Counting the levels of a Coulomb potential with core polarization

In the continuum in three dimensions, H = −½∇² + V(r) in atomic units, with V(r) = −1/r − 10/(r² + 1)². For E = −0.008, −0.014 and −0.03, limit the number N(ℓ) of levels below E with angular momentum ℓ, and the total Σ(2ℓ + 1)N(ℓ).

Limits and their constants are rounded outwards to the digits shown (lower ones down, upper ones up), before being turned into whole counts. The tables' limits and the percentages come from the printed numbers.

In t = ln r, N(ℓ) counts the levels of −d²/dt² − q below −λ², where λ = ℓ + ½ and q = r²(E − V)/0.5. At E = −0.008, q = 2r − 0.016r² + 20r²/(1 + r²)², which peaks at r ≈ 62 and vanishes at 125. As q ≤ 62.51 ≤ 8.5², only ℓ ≤ 7 can count (Hardy). Each nodal interval needs its own share of ∫q₊^p dt, where q₊ = max(q, 0) (Bargmann for p = 1, otherwise Glaser–Martin–Grosse–Thirring):
∫q₊ dt ≈ 134.9994, times 1/2, gives N ≤ 67.4997/λ
∫q₊² dt ≈ 5301.1, times 3/16, gives N ≤ 994.0/λ³
∫q₊⁴ dt ≈ 1.3973×10⁷, times 945/8192, gives N ≤ 1612000/λ⁷
∫√q₊ dt ≈ 27.727, times 2/π, gives N ≤ 17.66, as V is monotonic (Calogero–Cohn)
Solvable wells in t, with y ∝ r^b, give both limits. Morse's c + A(2y − y²) has ⌈(√A − √(λ² − c))/|b| − ½⌉ levels. A negative count means none. Interval arithmetic proves:
(a) Aimed at ℓ = 0, y = r/62 allows q ≥ 62(2y − y²), so N ≥ ⌈7.374 − λ⌉.
(b) Aimed at ℓ = 5, y = r/62 allows q ≤ 5.13 + 58(2y − y²), so N ≤ ⌈7.116 − √(λ² − 5.13)⌉ for λ² > 5.13.
(c) Aimed at ℓ = 0, y = (r/53)^(3/4) allows q ≤ 0.01 + 76(2y − y²), so N ≤ ⌈11.124 − 4√(λ² − 0.01)/3⌉.
The table has the three integral limits that depend on λ, which are to be rounded down, and the lettered ones, which are to be rounded up. Then come the range that all the limits prove, Calogero and Cohn's included, and the true N from a validated node count.
ℓ | p=1 | p=2 | p=4 | (a) | (b) | (c) | proved | N
0 | 134.9994 | 7960 | 207000000 | 6.87 | none | 10.48 | 7–11 | 8
1 | 44.9998 | 295 | 94400 | 5.87 | none | 9.13 | 6–10 | 7
2 | 26.9999 | 63.7 | 2650 | 4.87 | 6.06 | 7.80 | 5–7 | 6
3 | 19.3 | 23.2 | 251 | 3.87 | 4.45 | 6.46 | 4–5 | 4
4 | 14.99994 | 10.91 | 43.2 | 2.87 | 3.23 | 5.13 | 3–4 | 3
5 | 12.3 | 5.98 | 10.6 | 1.87 | 2.11 | 3.80 | 2–3 | 2
6 | 10.4 | 3.62 | 3.29 | 0.87 | 1.03 | 2.46 | 1–2 | 1
7 | 8.99996 | 2.36 | 1.21 | −0.13 | −0.03 | 1.13 | 0 | 0
The total, 149, is bracketed by 7 + 18 + 25 + 28 + 27 + 22 + 13 = 140 and 11 + 30 + 35 + 35 + 36 + 33 + 26 = 206. For ℓ ≤ 7, Bargmann alone allows 1037, and all the integrals 471. Numerically, as λ rises from ½, N drops at λ ≈ 1.45, 2.20, 2.63, 3.44, 4.41, 5.41, 6.41 and 7.41. These have Σλ ≈ 33.36 and Σλ³ ≈ 986.9, which are 49% and 99% of their Lieb–Thirring limits, 67.4997 and 994.0.

At E = −0.014, q = 2r − 0.028r² + 20r²/(1 + r²)², which peaks at r ≈ 36 and vanishes at 71.4. As q ≤ 35.73 ≤ 6.5², only ℓ ≤ 5 can count. The integrals are about 81.427, 1791.5, 1500800 and 21.673, so N ≤ 40.72/λ, 336.0/λ³, 173200/λ⁷ and 13.80.
(a) Aimed at ℓ = 4, y = r/36 allows q ≥ −1.4 + 37(2y − y²), so N ≥ ⌈5.582 − √(λ² + 1.4)⌉.
(b) Aimed at ℓ = 0, y = r/33 allows q ≥ 33(2y − y²), so N ≥ ⌈5.244 − λ⌉.
(c) Aimed at ℓ = 4, y = r/36 allows q ≤ 5.75 + 30(2y − y²), so N ≤ ⌈4.978 − √(λ² − 5.75)⌉ for λ² > 5.75.
(d) Aimed at ℓ = 0, y = (r/30)^(2/3) allows q ≤ 0.04 + 37(2y − y²), so N ≤ ⌈8.625 − 3√(λ² − 0.04)/2⌉.
ℓ | p=1 | p=2 | p=4 | (a) | (b) | (c) | (d) | proved | N
0 | 81.5 | 2690 | 22200000 | 4.29 | 4.74 | none | 7.94 | 5–8 | 6
1 | 27.2 | 99.6 | 10200 | 3.67 | 3.74 | none | 6.40 | 4–7 | 6
2 | 16.3 | 21.6 | 284 | 2.81 | 2.74 | 4.28 | 4.89 | 3–5 | 4
3 | 11.7 | 7.84 | 26.92 | 1.88 | 1.74 | 2.43 | 3.39 | 2–3 | 3
4 | 9.05 | 3.69 | 4.64 | 0.92 | 0.74 | 1.18 | 1.89 | 1–2 | 1
5 | 7.41 | 2.02 | 1.14 | −0.05 | −0.26 | 0.03 | 0.39 | 0–1 | 0
The total, 74, is bracketed by 5 + 12 + 15 + 14 + 9 = 55 and 8 + 21 + 25 + 21 + 18 + 11 = 104.

At E = −0.03, q = 2r − 0.06r² + 20r²/(1 + r²)², which peaks at r ≈ 17 and vanishes at 33.3. As q ≤ 16.74 ≤ 4.5², only ℓ ≤ 3 can count. The integrals are about 43.324, 456.92, 77750 and 15.743, so N ≤ 21.67/λ, 85.68/λ³, 8969/λ⁷ and 10.03.
(a) Aimed at ℓ = 0, y = r/15 allows q ≥ −0.07 + 16(2y − y²), so N ≥ ⌈3.500 − √(λ² + 0.07)⌉.
(b) Aimed at ℓ = 2, y = r/17 allows q ≤ 5.76 + 11(2y − y²), so N ≤ ⌈2.817 − √(λ² − 5.76)⌉ for λ² > 5.76.
(c) Aimed at ℓ = 0, y = (r/12)^(2/3) allows q ≤ 0.1 + 21(2y − y²), so N ≤ ⌈6.374 − 3√(λ² − 0.1)/2⌉.
ℓ | p=1 | p=2 | p=4 | (a) | (b) | (c) | proved | N
0 | 43.4 | 686 | 1150000 | 2.93 | none | 5.80 | 3–6 | 5
1 | 14.5 | 25.4 | 525 | 1.97 | none | 4.18 | 2–5 | 4
2 | 8.67 | 5.49 | 14.7 | 0.98 | 2.12 | 2.66 | 1–3 | 2
3 | 6.20 | 1.999 | 1.40 | −0.01 | 0.27 | 1.15 | 0–1 | 1
The total, 34, is bracketed by 3 + 6 + 5 = 14 and 6 + 15 + 15 + 7 = 43.